He⁺ in a spherical cavity with a screening cloud: hypervirial bounds

In atomic units, H = −½∇² − 2/r + 0.5 − (1/54)r² acts in the 3D continuum region r < 3, with ψ = 0 at r = 3. The terms after the first two are the potential of a uniform cloud of charge −1 that fills the ball. Use moments of the density to locate E, the lowest level with ℓ = 3, and its force on the wall at r = R = 3, meaning −∂E/∂R at fixed potential. Levels are counted within that sector.

Bounds, including intermediate ones, are rounded outwards (lower ones down, upper ones up), and the e at which the search starts is rounded down. Gaps come from the printed numbers.

With r = 3x and e = 18E, u = r × (radial function) obeys −u″ + Qu = eu, where Q = 12/x² − 12/x + 9 − 3x². Let ∫u² dx = 1 and w = u′(1)². For g(0) = 0, the commutator with g∂ + ∂g gives ⟨Dg⟩ = g(1)w, where Dg = ½g‴ + 2(e − Q)g′ − Q′g. So
  g = x: w = 2e + 12⟨1/x⟩ − 18 + 12⟨x²⟩
  g = x²: w = 4e⟨x⟩ − 24⟨1/x⟩ + 36 − 36⟨x⟩ + 18⟨x³⟩
  g = x³: w = 6e⟨x²⟩ − 45 + 60⟨x⟩ − 54⟨x²⟩ + 24⟨x⁴⟩
  g = x⁴: w = 8e⟨x³⟩ − 60⟨x⟩ + 84⟨x²⟩ − 72⟨x³⟩ + 30⟨x⁵⟩
  g = x⁵: w = 10e⟨x⁴⟩ − 66⟨x²⟩ + 108⟨x³⟩ − 90⟨x⁴⟩ + 36⟨x⁶⟩
  g = x⁶: w = 12e⟨x⁵⟩ − 60⟨x³⟩ + 132⟨x⁴⟩ − 108⟨x⁵⟩ + 42⟨x⁷⟩
  g = x⁷: w = 14e⟨x⁶⟩ − 39⟨x⁴⟩ + 156⟨x⁵⟩ − 126⟨x⁶⟩ + 48⟨x⁸⟩
  g = x⁸: w = 16e⟨x⁷⟩ + 180⟨x⁶⟩ − 144⟨x⁷⟩ + 54⟨x⁹⟩
If Dg > 0 inside and g(1) ≤ 0, the two sides have opposite signs, so no level has that e. Dg is linear in e, so checking two energies excludes all between. The windows below are placed knowing the levels, from local-energy bounds.

The terms 0.5 − (1/54)r² are at least 1/3. Removing the wall at r = 3 lowers every level, to the Coulomb level n = 3 + 1 = 4, so E ≥ −2²/(2·4²) + 1/3 ≥ 0.2083. The search therefore starts at e = 3.

g = 2x − 5x² + 3x³ has g(1) = 0 and
  x·Dg = e(4x − 20x² + 18x³) + 144 − 351x + 360x² − 138x³ − 90x⁴ + 72x⁵.
At e = 3 that is 144 − 339x + 300x² − 84x³ − 90x⁴ + 72x⁵, whose coefficients of x^j(1 − x)^(5 − j) are 144, 381, 384, 222, 6, 3.
At e = 20 that is 144 − 271x − 40x² + 222x³ − 90x⁴ + 72x⁵, which stays above 0.49 on 0 < x < 1, coming closest near x = 0.74.
This excludes 3 ≤ e ≤ 20.

g = 3x − 23x² + 75x³ − 118x⁴ + 87x⁵ − 24x⁶ has g(1) = 0 and
  x·Dg = e(6x − 92x² + 450x³ − 944x⁴ + 870x⁵ − 288x⁶) + 588 − 4257x + 12408x² − 19668x³ + 18918x⁴ − 9198x⁵ − 948x⁶ + 3132x⁷ − 1008x⁸.
At e = 20 that is 588 − 4137x + 10568x² − 10668x³ + 38x⁴ + 8202x⁵ − 6708x⁶ + 3132x⁷ − 1008x⁸, which stays above 1.4 on 0 < x < 1, coming closest near x = 0.45.
At e = 31 that is 588 − 4071x + 9556x² − 5718x³ − 10346x⁴ + 17772x⁵ − 9876x⁶ + 3132x⁷ − 1008x⁸, which stays above 0.25 on 0 < x < 1, coming closest near x = 0.70.
This excludes 20 ≤ e ≤ 31.

g = 5x − 69x² + 408x³ − 1296x⁴ + 2337x⁵ − 2380x⁶ + 1272x⁷ − 277x⁸ has g(1) = 0 and
  x·Dg = e(10x − 276x² + 2448x³ − 10368x⁴ + 23370x⁵ − 28560x⁶ + 17808x⁷ − 4432x⁸) + 1716 − 20934x + 104724x² − 285078x³ + 487266x⁴ − 564306x⁵ + 416592x⁶ − 126000x⁷ − 60072x⁸ + 61056x⁹ − 14958x¹⁰.
At e = 52 that is 1716 − 20414x + 90372x² − 157782x³ − 51870x⁴ + 650934x⁵ − 1068528x⁶ + 800016x⁷ − 290536x⁸ + 61056x⁹ − 14958x¹⁰, which stays above 1.5 on 0 < x < 1, coming closest near x = 0.56.
At e = 63 that is 1716 − 20304x + 87336x² − 130854x³ − 165918x⁴ + 908004x⁵ − 1382688x⁶ + 995904x⁷ − 339288x⁸ + 61056x⁹ − 14958x¹⁰, which stays above 0.91 on 0 < x < 1, coming closest near x = 0.84.
This excludes 52 ≤ e ≤ 63.

Local-energy bounds show that the lowest level is the only one between e = 31 and 52, with the next Δ ≈ 55.8 higher. For each degree of g, linear programs extend chains of excluded windows inwards from those two values until the steps become small, each aimed part of the way to the known level and checked exactly. On what is left, any g with g(1) = 1 puts w between the extremes of Dg.
degree | new windows | e ≥ | e ≤ | gap/Δ | w ≥ | w ≤ | seconds
4 | 0 | 31 | 52 | 0.38 | 67 | 112 | 0.06
6 | 3 | 32 | 52 | 0.36 | 71 | 112 | 0.1
8 | 11 | 35.9 | 39.6 | 0.066 | 78.1 | 85.6 | 0.3
10 | 14 | 37.80 | 38.30 | 0.0090 | 81.9 | 83.0 | 0.5
12 | 16 | 37.924 | 37.966 | 7.5e-4 | 82.171 | 82.256 | 0.7
14 | 18 | 37.9526 | 37.9550 | 4.3e-5 | 82.2294 | 82.2342 | 1
The best of these give 2.10847 ≤ E ≤ 2.10862, and the force w/(2R³) = w/54 lies between 1.522766 and 1.522856.

The eigenfunction has e ≈ 37.95, ⟨1/x⟩ ≈ 1.560, ⟨x⟩ ≈ 0.6704 and ⟨x²⟩ ≈ 0.4667 (uncertified), so the first relation reads w ≈ 75.90 + 18.72 − 18.00 + 5.60 ≈ 82.2.